Sturmian bounds for H₆⁵⁺ as a piece of the square lattice

Nuclei 1–6, each of charge 1, are fixed in the xy plane at (0,0), (0,1), (1,1), (1,2), (2,0) and (2,1), in units of 2. An electron in ℝ³, at distances r₁, …, r₆ from them, has H = −½Δ − 1/r₁ − … − 1/r₆ in atomic units. We enclose its ground energy E.

Bounds are rounded outwards (lower ones down, upper ones up), and the ratios Mv/v up for E's lower bound and down for its upper one. Gaps and percentages of −E come from the printed bounds.

The point group C₂v makes the sites within {1,5} and {2,6} equivalent. The table gives the distances Rᵢⱼ, the potential of the other charges Zⱼ, and ⟨H⟩ (rounded up) in each nucleus's own 1s orbital. Distances, overlaps and matrices are shown rounded, but used unrounded.
site | to 1 | to 2 | to 3 | to 4 | to 5 | to 6 | Σ Zⱼ/Rᵢⱼ | 1s energy
1 | 0 | 2 | 2.83 | 4.47 | 4 | 4.47 | 1.55 | −2.01
2 | 2 | 0 | 2 | 2.83 | 4.47 | 4 | 1.83 | −2.26
3 | 2.83 | 2 | 0 | 2 | 2.83 | 2 | 2.21 | −2.61
4 | 4.47 | 2.83 | 2 | 0 | 4.47 | 2.83 | 1.65 | −2.11
Site 3 gives E ≤ −2.61, and merging all 6 units of charge gives E ≥ −18.

In the inner product of −½Δ + k²/2, k/rᵢ = Σₙ Pᵢₙ/n, where Pᵢₙ projects on the n² Sturmians of shell n about site i (hydrogen orbitals, all with exponent k). So H ≥ −k²/2 exactly when K = Σ ZᵢPᵢₙ/n is at most k (Birman–Schwinger). Past shell N, replacing 1/n by 1/(N+1) raises K and gives a lower bound on E, while replacing it by 0 gives an upper bound. As Σₙ Pᵢₙ = 1, either leaves a finite matrix.

For N = 1, K ≤ 3 + ½Σ ZᵢPᵢ₁, and that sum's nonzero eigenvalues are those of Mᵢⱼ = S(Rᵢⱼ)Zⱼ, with the overlap S(R) = (1+kR)e^(−kR). For a positive v, the top one lies between the least and greatest (Mv)ᵢ/vᵢ (Collatz–Wielandt). At k = 3.55, S(2) = 0.0067 and the rest are under 0.0005. With v = 1 the greatest ratio is 1.022. So K ≤ 3 + 1.022/2 ≤ 3.55, and E ≥ −6.30125.
For the upper bound, K ≥ Σ ZᵢPᵢ₁. At k = 1.48, S(2) = 0.205, S(2.83) = 0.079, S(4) = 0.019 and S(4.47) = 0.010. Here are M, with its columns summed over equivalent sites, and a v:
M | 1,5 | 2,6 | 3 | 4 | v | Mv/v
1 | 1.019 | 0.215 | 0.079 | 0.010 | 4 | 1.512
2 | 0.215 | 1.019 | 0.205 | 0.079 | 6 | 1.501
3 | 0.158 | 0.410 | 1 | 0.205 | 8 | 1.514
4 | 0.020 | 0.158 | 0.205 | 1 | 5 | 1.533
So K reaches 1.501 ≥ 1.48, and E ≤ −1.0952.

More shells, with k tuned, give these bounds in interval arithmetic. Only functions invariant under C₂v are needed, as the ground state is positive.
N | functions | tail 6/(N+1) | lower | upper | gap/(−E) | time
1 | 4 | 3 | −6.16 | −1.12 | 185% | 30 ms
2 | 14 | 2 | −3.70 | −1.62 | 76% | 20 ms
3 | 34 | 3/2 | −2.99 | −2.09 | 33% | 20 ms
4 | 66 | 6/5 | −2.81 | −2.44 | 14% | 40 ms
6 | 180 | 6/7 | −2.743 | −2.686 | 2.1% | 70 ms
8 | 380 | 2/3 | −2.732 | −2.710 | 0.81% | 0.2 s
12 | 1134 | 6/13 | −2.7263 | −2.7196 | 0.25% | 1.9 s
14 | 1736 | 2/5 | −2.7254 | −2.7211 | 0.16% | 4.9 s
From N = 8 to 14 the gap falls like N^−2.9. The upper bound passes site 3's −2.61 by N = 6. An uncertified Ritz calculation in 294 Gaussians gives −2.7238.

A cut only misprices the weight beyond it. Here, uncertified, are the N = 14 trial state's weights ⟨Pᵢₙ⟩ in percent, the Gaussians' ⟨1/rᵢ⟩ = −∂E/∂Zᵢ, and the same derivative of the N = 2 lower bound.
site | n=1 | 2 | 3 | 4 | 5 | 6 | n>6 | ⟨1/rᵢ⟩ | at N=2
1 | 1.6 | 5.7 | 16.5 | 28.1 | 26.2 | 13.2 | 8.7 | 0.366 | 0.914
2 | 9.6 | 18.4 | 28.5 | 25.7 | 11.1 | 3.0 | 3.7 | 0.545 | 1.14
3 | 49.9 | 32.7 | 12.2 | 3.2 | 1.0 | 0.3 | 0.7 | 1.03 | 1.54
4 | 6.2 | 16.6 | 32.6 | 29.9 | 9.6 | 1.9 | 3.2 | 0.510 | 1.03
So ⟨−½Δ⟩ ≈ −2.724 + 2×0.366 + 2×0.545 + 1.03 + 0.510 ≈ 0.64. Cutting only some sites from 8 shells to 2 drops the lower bound from −2.732 to −3.100 for {1,5} (14% of −E), −2.908 for {2,6} (6.5%), −2.819 for {4} (3.2%) and −2.745 for {3} (0.48%).

Changing the charge of {3}, at N = 8:
charge | E
0.25 | [−2.128, −2.104]
0.5 | [−2.298, −2.277]
0.75 | [−2.496, −2.476]
1 | [−2.732, −2.710]
1.25 | [−3.020, −2.987]
1.5 | [−3.370, −3.312]
E is concave in it, with slope −⟨1/r₃⟩. So the chords from 1 to 0.75 and 1.25 prove 0.85 ≤ ⟨1/r₃⟩ ≤ 1.24.